The lowest δ level of BLi⁷⁺ at R = 1.5, by local energies

In atomic units and in the 3D continuum, one electron has h = −∇²/2 − 5/r₁ − 3/r₂, with the two centres fixed 1.5 apart. Bound its lowest energy E with angular momentum 2 about the axis.

Final and intermediate bounds are rounded outwards (lower ones down, upper ones up), with their coefficients and those of P rounded in the safe direction. Gaps come from the printed bounds.

1. The united atom. Giving the centres 5/8 and 3/8 of the kinetic energy makes h an average of two atoms of charge 8, whose lowest level here has n = 3: E ≥ −8²/18 = −32/9 ≥ −3.55556.

2. Separation. Put ξ = (r₁ + r₂)/1.5, η = (r₂ − r₁)/1.5, x = (1 − η)/2 and ψ = ρ²e^(2iφ)·(ξ + c)^σ·e^(βη − pξ)P(x), with σ = 12/(2p) − 3. Then hψ/ψ + 2p²/1.5² = (GP/P − f)/(2r₁r₂), where y = 1/(ξ + c),
f = σ[2pc + σ + 5 − 2(p(c² − 1) + c(σ + 2))y + (σ − 1)(c² − 1)y²] and GP = x(1 − x)(4(p² − β²)P + 4βP′ − P″) + (1 − 2x)((6β − 3)P − 3P′).
By Barta's inequality, P > 0 and GP ≥ P·max f prove that h, at angular momentum 2, is at least −2p²/R², with R the distance between the centres. P comes from the power series, and a polynomial is nonnegative on [0, 1] if its coefficients' running sums are. Here ρ and φ are cylindrical coordinates.
At p = 1.85, σ = 12/3.7 − 3 ≈ 0.24324, and c = 0.6 gives f ≤ 1.816 − 0.078y + 0.118y² ≤ 1.816 for 0 < y ≤ 1/1.6.
With β = 0.6, P = 1 − 0.41x + 1.01x² has GP − 1.816P = 0.014 + 0.02456x + 1.96334x² + 11.335x³ − 12.3725x⁴, with running sums 0.014, 0.03856, 2.0019, 13.3369, 0.9644.
So E ≥ −2·1.85²/1.5² = −1369/450 ≥ −3.04223.
At p = 1.803, σ = 12/3.606 − 3 ≈ 0.32779, and c = 0.577 gives f ≤ 2.4284 − 0.0920y + 0.1470y² ≤ 2.4292 for 0 < y ≤ 1/1.577.
With β = 0.6, P = 1 − 0.61x + 0.79x² − 0.2x³ + 0.23x⁴ has GP − 2.4292P = 0.0008 + 0.035048x − 0.01387796x² + 0.0543704x³ + 0.29968036x⁴ + 2.48819148x⁵ − 2.65954428x⁶, with running sums 0.0008, 0.035848, 0.02197004, 0.07634044, 0.3760208, 2.86421228, 0.204668.
So E ≥ −2·1.803²/1.5² ≥ −2.88961.
At p = 1.799, σ = 12/3.598 − 3 ≈ 0.33519, and c = 0.5756 gives f ≤ 2.48246 − 0.09463y + 0.14901y² ≤ 2.48246 for 0 < y ≤ 1/1.5756.
With β = 0.6, P = 1 − 0.628x + 0.776x² − 0.223x³ + 0.207x⁴ − 0.017x⁵ + 0.035x⁶ has GP − 2.48246P = 0.00154 + 0.00458888x + 0.002687728x² − 0.007943404x³ + 0.023632384x⁴ + 0.00981154x⁵ + 0.395258604x⁶ + 0.052291408x⁷ − 0.40269614x⁸, with running sums 0.00154, 0.00612888, 0.008816608, 0.000873204, 0.024505588, 0.034317128, 0.429575732, 0.48186714, 0.079171.
So E ≥ −2·1.799²/1.5² ≥ −2.87681.

3. A trial state. Take ρ²e^(2iφ)·e^(−1.7ξ)Y with Y = 1 + 0.6η + 0.4η² + 0.09η³. The volume element is (ξ² − η²)dξ dη. So for charges Z₁ and Z₂ and a decay rate w in ξ, ⟨h⟩ = 2⟨w²(ξ² − 1) + (1 − η²)Y′²/Y² − R(Z₁ + Z₂)ξ − R(Z₁ − Z₂)η⟩/(R²⟨ξ² − η²⟩), with separate averages over ξ and η. The prefactor is harmonic, so it only changes the weights. The weight (ξ² − 1)²e^(−3.4ξ) on ξ > 1 gives ⟨ξ⟩ = 21833/10523 and ⟨ξ²⟩ ≈ 4.661392. Also
Y² = 1 + 1.2η + 1.16η² + 0.66η³ + 0.268η⁴ + 0.072η⁵ + 0.0081η⁶ and (1 − η²)Y′² = 0.36 + 0.96η + 0.604η² − 0.528η³ − 0.8911η⁴ − 0.432η⁵ − 0.0729η⁶.
The weight (1 − η²)²Y² has mean about 0.62861414 on |η| < 1, and gives ⟨η⟩ ≈ 0.1734317, ⟨η²⟩ ≈ 0.1730711 and ⟨(1 − η²)Y′²/Y²⟩ ≈ 0.3413006. So
⟨h⟩ ≈ 2(1.7²·3.661392 + 0.3413006 − 12·2.074789 − 3·0.1734317)/(1.5²(4.661392 − 0.1730711)), and ⟨h⟩ ≤ −2.87066.

Result: −2.87681 ≤ E ≤ −2.87066. Relative to the trial state's total binding, 2.87066, the gaps are 23.9% (united atom), 6.0% (P of degree 2), 0.66% (P of degree 4) and 0.21% (P of degree 6). Numerical separation gives −2.87148 (uncertified), 0.00533 above the lower bound and 0.00082 below the upper. At p = 1.799, the best functions of ξ and η would have max f ≈ 2.469229 and min GP/P ≈ 2.496438 (uncertified), where the proof has 2.48246 for both.
With the centres' own energy 15/1.5, the total lies between 7.12319 and 7.12934, at least 8.51207 above the separated limit −25/18.

Second case. One electron has h = −∇²/2 − 5/r₁ − 3/r₂, with the two centres fixed 3.8 apart.

1. The united atom. Giving the centres 5/8 and 3/8 of the kinetic energy makes h an average of two atoms of charge 8, whose lowest level here has n = 3: E ≥ −8²/18 = −32/9 ≥ −3.5556.

2. Separation. Put ξ = (r₁ + r₂)/3.8, η = (r₂ − r₁)/3.8, x = (1 − η)/2 and ψ = ρ²e^(2iφ)·(ξ + c)^σ·e^(βη − pξ)P(x), with σ = 30.4/(2p) − 3. Then hψ/ψ + 2p²/3.8² = (GP/P − f)/(2r₁r₂), where y = 1/(ξ + c),
f = σ[2pc + σ + 5 − 2(p(c² − 1) + c(σ + 2))y + (σ − 1)(c² − 1)y²] and GP = x(1 − x)(4(p² − β²)P + 4βP′ − P″) + (1 − 2x)((6β − 7.6)P − 3P′).
At p = 4.4, σ = 30.4/8.8 − 3 ≈ 0.45455, and c = 0.77 gives f ≤ 5.56 − 0.08y + 0.11y² ≤ 5.56 for 0 < y ≤ 1/1.77.
With β = 2, P = 1 − 0.4x + 5.9x² + 6x³ + 21x⁴ has GP − 5.56P = 0.04 + 0.304x + 0.86x² + 17.792x³ + 1212.984x⁴ + 64.8x⁵ − 1290.24x⁶, with running sums 0.04, 0.344, 1.204, 18.996, 1231.98, 1296.78, 6.54.
So E ≥ −2·4.4²/3.8² = −968/361 ≥ −2.6815.
At p = 4.08, σ = 30.4/8.16 − 3 ≈ 0.72549, and c = 0.72 gives f ≤ 8.417 + 0.004y + 0.096y² ≤ 8.452 for 0 < y ≤ 1/1.72.
With β = 2.2, P = 1 − 0.96x + 3.07x² + 0.99x³ + 6.21x⁴ + 8.25x⁵ + 14.8x⁶ has GP − 8.452P = 0.028 − 0.00448x + 0.044184x² − 0.064312x³ + 0.237832x⁴ − 0.055368x⁵ + 1356.970624x⁶ − 637.87232x⁷ − 698.93888x⁸, with running sums 0.028, 0.02352, 0.067704, 0.003392, 0.241224, 0.185856, 1357.15648, 719.28416, 20.34528.
So E ≥ −2·4.08²/3.8² ≥ −2.3056.

3. A trial state. Take ρ²e^(2iφ)·e^(−3.56ξ)Y with Y = 1 + 2η + 3η² + 4η³ + 3η⁴. The weight (ξ² − 1)²e^(−7.12ξ) on ξ > 1 gives ⟨ξ⟩ ≈ 1.47255 and ⟨ξ²⟩ ≈ 2.24091. Also
Y² = 1 + 4η + 10η² + 20η³ + 31η⁴ + 36η⁵ + 34η⁶ + 24η⁷ + 9η⁸ and (1 − η²)Y′² = 4 + 24η + 80η² + 168η³ + 204η⁴ + 96η⁵ − 144η⁶ − 288η⁷ − 144η⁸.
The weight (1 − η²)²Y² has mean about 2.53098 on |η| < 1, and gives ⟨η⟩ = 7756/14251, ⟨η²⟩ = 5253/14251 and ⟨(1 − η²)Y′²/Y²⟩ = 61104/14251. So
⟨h⟩ ≈ 2(3.56²·1.24091 + 4.28770 − 30.4·1.47255 − 7.6·0.544243)/(3.8²(2.24091 − 0.368606)), and ⟨h⟩ ≤ −2.1369.

Result: −2.3056 ≤ E ≤ −2.1369. Relative to the trial state's total binding, 2.1369, the gaps are 66.4% (united atom), 25.5% (P of degree 4) and 7.9% (P of degree 6). Numerical separation gives −2.1385 (uncertified). At p = 4.08, the best functions of ξ and η would have max f ≈ 8.4391 and min GP/P ≈ 10.6471 (uncertified), where the proof has 8.452 for both.
With the centres' own energy 15/3.8, the total lies between 1.6417 and 1.8105, at least 3.0305 above the separated limit −25/18.